Bounds on the charge gap of 1,5-naphthyridine in the Hubbard model

The molecule is C₈H₆N₂, with the SMILES c1cnc2cccnc2c1. Its 10 heavy atoms, numbered in that order, have one π orbital each, and the 11 bonds are 1–2–…–10, 1–10 and 4–9. The Hamiltonian is H = −t Σ hᵢⱼ + Σ εᵢnᵢ + U Σ nᵢ↑nᵢ↓, where hᵢⱼ = Σσ (c†ᵢσ cⱼσ + h.c.) hops along a bond. Here t = 1 and U = 1.5, so energies are in units of t. The site energy εᵢ is −0.5 on nitrogens 3 and 8, and 0 elsewhere.

E(N) is the lowest energy of this finite lattice model with N π electrons and any spin. We bound Δ = E(11) + E(9) − 2E(10), the model's ionization energy less its electron affinity.

Bounds are rounded outwards (lower ones down, upper ones up). Differences and percentages come from the printed numbers.

The Hückel levels are −2.4105, −1.7458, −1.4300, −1, −0.8072, 0.4499, 1, 1.1406, 1.5771 and 2.2259, so 10 free electrons close a shell below a gap of 1.2571. Atom by atom, the frontier orbitals are (0.28, −0.21, −0.44, 0.07, 0.43, 0.28, −0.21, −0.44, 0.07, 0.43) at −0.8072 and (0.25, 0.31, −0.39, 0.06, 0.43, −0.25, −0.31, 0.39, −0.06, −0.43) at 0.4499.

energy | N = 9 | N = 10 | N = 11 | second difference
free electrons | −13.9798 | −14.7870 | −14.3371 | 1.2571
least interaction energy | 0 | 0 | 1.5 | 1.5
best determinant found (upper bounds) | −10.992 | −11.006 | −9.804 | 1.216
Lanczos vector (upper bounds) | −11.312 | −11.371 | −10.119 | 1.311

The Lanczos vectors have spins 1/2, 0 and 1/2. To prove Δ > 0, lower bounds on E(9) and E(11) must add up to more than 2×(−11.371) = −22.742. For each N we minimize ⟨H⟩ over moments for which ⟨A†B⟩ is a positive semidefinite matrix and ⟨A†(Σnᵢ − N)⟩ = 0, averaging over the symmetry (1↔6, 2↔7, 3↔8, 4↔9, 5↔10), and verify the dual solution in interval arithmetic. For N = 9 and 11 every multiplet has a member with total Sᶻ = ½, so that is fixed too. Rung 0 draws A and B from 1, cᵢσ, nᵢ, nᵢ↑nᵢ↓, cᵢ↑cᵢ↓ and the spins Sᵢ, and each later rung adds a family, all together with adjoints, spin-rotated images and i ↔ j.

rung | added | most moments | seconds | E(9) ≥ | E(10) ≥ | E(11) ≥ | Δ ≥ | Δ ≤
0 | – | 325 | 0.7 | −13.980 | −14.684 | −12.832 | −4.070 | 7.937
1 | nᵢ↓cᵢ↑ on the 10 atoms | 465 | 0.8 | −11.680 | −11.593 | −10.428 | 0.634 | 1.755
2 | Sᶻᵢcⱼ↑ + S⁻ᵢcⱼ↓ on the 11 bonds | 1054 | 4.4 | −11.488 | −11.474 | −10.265 | 0.989 | 1.517
3 | Sᶻᵢcₖ↑ + S⁻ᵢcₖ↓ on the 14 pairs i, k two bonds apart | 2422 | 36 | −11.441 | −11.439 | −10.226 | 1.075 | 1.447
4 | c†ⱼ↓cᵢ↑cᵢ↓ on the 11 bonds | 3755 | 82 | −11.426 | −11.435 | −10.213 | 1.103 | 1.439
5 | c†ᵢσ cⱼσ′ and cᵢσ cⱼσ′ on the 11 bonds | 4444 | 160 | −11.405 | −11.421 | −10.195 | 1.142 | 1.411

Rung 1 is the first to prove Δ > 0. By the last, 10 electrons are favoured over both 9 and 11 for every chemical potential between −11.371 + 11.405 = 0.034 and −10.195 + 11.371 = 1.176. The last brackets on the three energies are 0.093, 0.050 and 0.076 wide, which makes that on Δ 0.269 wide, or 21% of the trial states' |Δ|.

Rung 3 gives these bounds when it is told less about the sector.

rung 3 with | E(9) ≥ | E(10) ≥ | E(11) ≥ | Δ ≥ | Δ ≤
no condition on Sᶻ | −11.495 | −11.439 | −10.273 | 0.974 | 1.447
only ⟨Σnᵢ⟩ = N | −11.495 | −11.439 | −10.273 | 0.974 | 1.447

These are some of the last rung's uncertified moments, with the symmetry-averaged trial states' in brackets.

moment | N = 9 | N = 10 | N = 11
⟨n₁⟩ | 0.892 (0.895) | 0.987 (0.987) | 1.064 (1.062)
⟨n₂⟩ | 0.873 (0.877) | 0.944 (0.942) | 1.043 (1.041)
⟨n₃⟩ | 0.985 (0.977) | 1.130 (1.132) | 1.275 (1.284)
⟨n₄⟩ | 0.925 (0.941) | 0.970 (0.970) | 1.007 (0.997)
⟨n₅⟩ | 0.824 (0.809) | 0.970 (0.969) | 1.111 (1.116)
Σ⟨nᵢ↑nᵢ↓⟩ | 1.439 (1.554) | 1.955 (2.023) | 2.486 (2.585)

For other values of U rung 3 gives:

U | E(9) | E(10) | E(11) | Δ ≥ | trial Δ | Δ ≤
1 | [−12.191, −12.126] | [−12.458, −12.425] | [−11.500, −11.449] | 1.159 | 1.275 | 1.341
2 | [−10.779, −10.571] | [−10.515, −10.402] | [−9.040, −8.864] | 0.985 | 1.369 | 1.595
4 | [−8.835, −8.309] | [−7.690, −7.406] | [−5.048, −4.559] | 0.929 | 1.944 | 2.512
8 | [−6.870, −6.108] | [−4.864, −4.580] | [0.937, 1.680] | 3.227 | 4.732 | 5.300
16 | [−5.431, −4.698] | [−2.992, −2.853] | [10.380, 11.106] | 10.655 | 12.114 | 12.392